Heat-bath dynamics of a lattice gas with excluded distances

Each site of an infinite chain is empty (0) or holds a particle (1). There may be no pair of particles at distance 3. A configuration's weight has a factor 1/3 for each particle and 2 for each pair of particles at distance 2. At rate 1 each site is redrawn given all the others. Bound the generator's gap Δ in equilibrium.

All bounds are rounded outwards (lower ones down, upper ones up). The percentage width comes from the printed bounds, as does the percentage after “at least”, which is rounded down.

Minus the generator is H = Σhᵢ, with projectors hᵢ = 1 − (conditional average over site i). In each context, with a dot for that site, the odds of 0:1 are
3:1 in 000·000 000·100 001·000 001·100
3:2 in 000·010 000·110 010·000 011·000
3:4 in 010·010
Elsewhere its value is forced.
The moves connect all fillings of 4 or more sites, so only constants are invariant.

Path coupling gives Δ ≥ κ if a one-site difference between two copies always heals faster, by κ, than it spreads. It spreads to a neighbour at the difference of that neighbour's two flip rates. The worst contexts, one for each net rate:
context | healing rate | spreading rates at offsets −3,−2,−1,1,2,3 | net
000000·000100 | 1 | 1/4, 3/20, 0, 0, 6/35, 1/4 | 5/28
001000·000100 | 1 | 1/4, 6/35, 0, 0, 6/35, 1/4 | 11/70
000001·000010 | 1 | 2/5, 3/20, 0, 0, 0, 2/5 | 1/20
000001·100010 | 1 | 2/5, 0, 0, 0, 0, 4/7 | 1/35
010001·100010 | 1 | 4/7, 0, 0, 0, 0, 4/7 | −1/7
So it fails.

H² is H plus anticommutators, and only nearby ones can be negative. They obey {hᵢ,hⱼ} ≥ −c(hᵢ + hⱼ), with c the largest canonical correlation below 1 between the two sites, given the rest. The leading cases at each distance, one for each nonzero value:
context | joint weights | c²
000·0·000 | [[9,3], [3,2]] | 9²/(12·5·12·5) = 9/400
000·0·010 | [[9,6], [3,4]] | 18²/(15·7·12·10) = 9/350
010·0·010 | [[9,6], [6,8]] | 36²/(15·14·15·14) = 36/1225
000·00·000 | [[3,1], [1,0]] | 1²/(4·1·4·1) = 1/16
000·00·010 | [[3,2], [1,0]] | 2²/(5·1·4·2) = 1/10
000·10·010 | [[3,4], [1,0]] | 4²/(7·1·4·4) = 1/7
000·11·000 | [[3,2], [2,0]] | 4²/(5·2·5·2) = 4/25
So c ≤ 0, 6/35 and 2/5 at distances 1, 2 and 3: H² ≥ (1 − 2Σc)H has coefficient −1/7 and fails.

The transfer matrix on 000, 001, 010, 011, 100, 101, 110, 111 is [[3,1,0,0,0,0,0,0], [0,0,3,1,0,0,0,0], [0,0,0,0,3,2,0,0], [0,0,0,0,0,0,3,2], [3,0,0,0,0,0,0,0], [0,0,3,0,0,0,0,0], [0,0,0,0,3,0,0,0], [0,0,0,0,0,0,3,0]]/3. From 81x⁸ − 81x⁷ − 54x⁶ + 54x⁵ − 27x⁴ − 9x³ − 6x² + 6x + 4 = 0 its top eigenvalue is 1.305, with left vector (1, 0.2555, 0.3219, 0.06528, 0.3047, 0.1645, 0.07560, 0.03335) and right (1, 0.9140, 0.9657, 0.6804, 0.7665, 0.7402, 0.5875, 0.4503). Unrounded, these give P(0000) = 0.383, P(0001) = 0.117, P(0010) = 0.0944, P(0011) = 0.0222, P(0100) = 0.0944, P(0101) = 0.0608, P(0110) = 0.0147, P(0111) = 0.00750, P(1000) = 0.117, P(1010) = 0.0608, P(1100) = 0.0222, P(1110) = 0.00750, which add up to 1 before rounding.

Upper bounds. A test function Σₓe^(ikx)uₓ gives Δ ≤ f/S, its Dirichlet form over its variance, per site. Below, [w] is 1 where the string w occurs and 0 elsewhere. For u = [0] at k = π, f sums probability × rate × |change|² over one direction of each move that contributes: (1→0)11 0.00750 × 3/5 × 1; 0(1→0)10 0.0147 × 3/4 × 1; 00(1→0)00 0.0574 × 3/4 × 1; 00(1→0)01 0.0370 × 3/5 × 1; 10(1→0)00 0.0370 × 3/5 × 1; 10(1→0)01 0.0238 × 3/7 × 1; 1(1→0)1 0.00750 × 3/4 × 1; 01(1→0)0 0.0147 × 3/4 × 1; 11(1→0) 0.00750 × 3/5 × 1. S is the Fourier sum of the covariances at all distances, and both come from unrounded values. The best few distinct bounds from each length of string, with k the best multiple of π/2 or π/3 for each u:
u | mean | covariance at distance 0, 1, … | k | S | f | Δ ≤
[0] | 0.793 | 0.164, −0.0132, 0.0254 | π | 0.429 | 0.134 | 0.313
[00] | 0.616 | 0.237, 0.120, 0.00350 | π/3 | 0.4514 | 0.3239 | 0.718
[01] | 0.177 | 0.146, −0.0314, 0.0293 | π | 0.443 | 0.165 | 0.373
[010] | 0.155 | 0.131, −0.0241, 0.0367 | π | 0.41555 | 0.14212 | 0.343
[101] | 0.0608 | 0.0571, −0.00369, 0.0201 | π | 0.1483 | 0.09079 | 0.613
[0101] | 0.0608 | 0.0571, −0.00369, 0.0201, −0.00369 | π | 0.1483 | 0.09079 | 0.613
Optimizing u on 4, 5, 6, 7, 9 sites (4, 6, 9, 18, 50 parameters, 0.06 s) gives Δ ≤ 0.313, 0.313, 0.313, 0.3086, 0.3085 at k = π.

Lower bounds. Let εₘ be the least nonzero level of m consecutive terms with the worst fixed boundary. Terms more than 3 apart commute, so their products are ≥ 0, and ‖h‖ ≤ 1. Squaring the block and adding its translates, as Knabe did, then gives Δ ≥ (mεₘ − 3²)/(m − 3), which no length below makes positive. A semidefinite program also finds a γ for which H² − γH splits into positive m-term pieces and positive distant products, so Δ ≥ γ.
m | largest matrix | εₘ ≥ | that boundary | unknowns in the program | γ | seconds
4 | 12 | 3/5 | 010…010 | 109 | 0.193 | 0.2
5 | 18 | 0.5761 | 001…100 | 341 | 0.193 | 0.2
6 | 27 | 0.5219 | 010…010 | 974 | 0.193 | 0.5
7 | 45 | 0.4920 | 000…000 | 2660 | 0.298 | 4
8 | 75 | 0.4605 | 000…000 | 7198 | 0.2998 | 39
9 | 125 | 0.4378 | 000…000 | – | not run | 0.09

So 0.2998 ≤ Δ ≤ 0.3085, a width of 2.8% of the upper bound. The level ε₉ exceeds Δ by at least 41%.